Is there a bond in the 10mσu state of Li₂⁵⁺?

An electron in ℝ³ has H = −½Δ − 3/r_A − 3/r_B in atomic units, with A and B fixed R apart. In ξ = (r_A+r_B)/R and η = (r_B−r_A)/R, the level that becomes 10m in the united atom, 10mσu, has axial angular momentum m = 0, no node in ξ and 9 nodes in η. With its energy E(R), does W = E + 9/R have a well, or dip under its limit at infinite R?

Bounds are rounded outwards (lower ones down, upper ones up), with distances after "good to" rounded up. The percentage and the limit on t come from the printed numbers, and are rounded down.

At large R, 10mσu becomes the antisymmetric pair of n = 5 parabolic states with n₁ = 0, n₂ = 4, at −9/50. There W ≈ −9/50 + 6/R − 30/R² − 300/R³ (uncertified), which repels at long range through the charges 3 and 2 of the fragments.

With E = −2p²/R², 2r_Ar_B(H−E) is the sum of X = −∂(ξ²−1)∂ + p²(ξ²−1) − 6Rξ on ξ > 1 and Y = −∂(1−η²)∂ + p²(1−η²) on |η| < 1. X's lowest eigenvalue α and Y's tenth β grow with p and cancel at the level, so 10mσu lies above a trial energy exactly when α + β > 0 there. On Laguerre and Legendre series, X and Y are diagonal plus a sum of squares. Dropping the squares beyond a cut gives exact floors under α and β, and zeroing the coefficients beyond it gives ceilings. At R = 58, cuts at N Laguerre and L Legendre terms of the right parity give:
N | L | W ≥ | W ≤ | above −9/50?
2 | 6 | −0.3505 | −0.0438 | undecided
2 | 7 | −0.1981 | −0.0613 | undecided
2 | 8 | −0.1981 | −0.0755 | undecided
2 | 9 | −0.1018 | −0.0841 | yes
2 | 10 | −0.0920 | −0.0871 | yes
3 | 11 | −0.0880 | −0.0876 | yes

By the virial theorem the product RE falls as R grows, with slope −⟨−½Δ⟩. So a floor under E at R keeps W ≥ −9/50 inwards as far as (RE + 9)/(−9/50). From R = 150:
E(150) ≥ −0.202, so RW ≥ 150×(−0.202) + 9 = −21.3, good to 119.
E(119) ≥ −0.208, so RW ≥ 119×(−0.208) + 9 = −15.752, good to 88.
E(88) ≥ −0.219, so RW ≥ 88×(−0.219) + 9 = −10.272, good to 58.
E(58) ≥ −0.243, so RW ≥ 58×(−0.243) + 9 = −5.094, good to 29.
E(29) ≥ −0.303, so RW ≥ 29×(−0.303) + 9 = 0.213, which isn't negative.
These 5 steps (30 ms) prove W ≥ −9/50 for all R ≤ 150. They exclude neither a well above −9/50 nor one beyond 150. The 6/R alone would allow steps of 6/(9/50) ≈ 33.3; the first is 31, and the shortest but the last 29.

At R = 58, E ≤ −0.24286 lies at least 0.0628 under −9/50, which is at least 40.4% of the repulsion 9/58. Multiplying both charges by t and dividing R by t multiplies E by t² and the repulsion by t³, so 10mσu would dip under its limit for t < 0.404.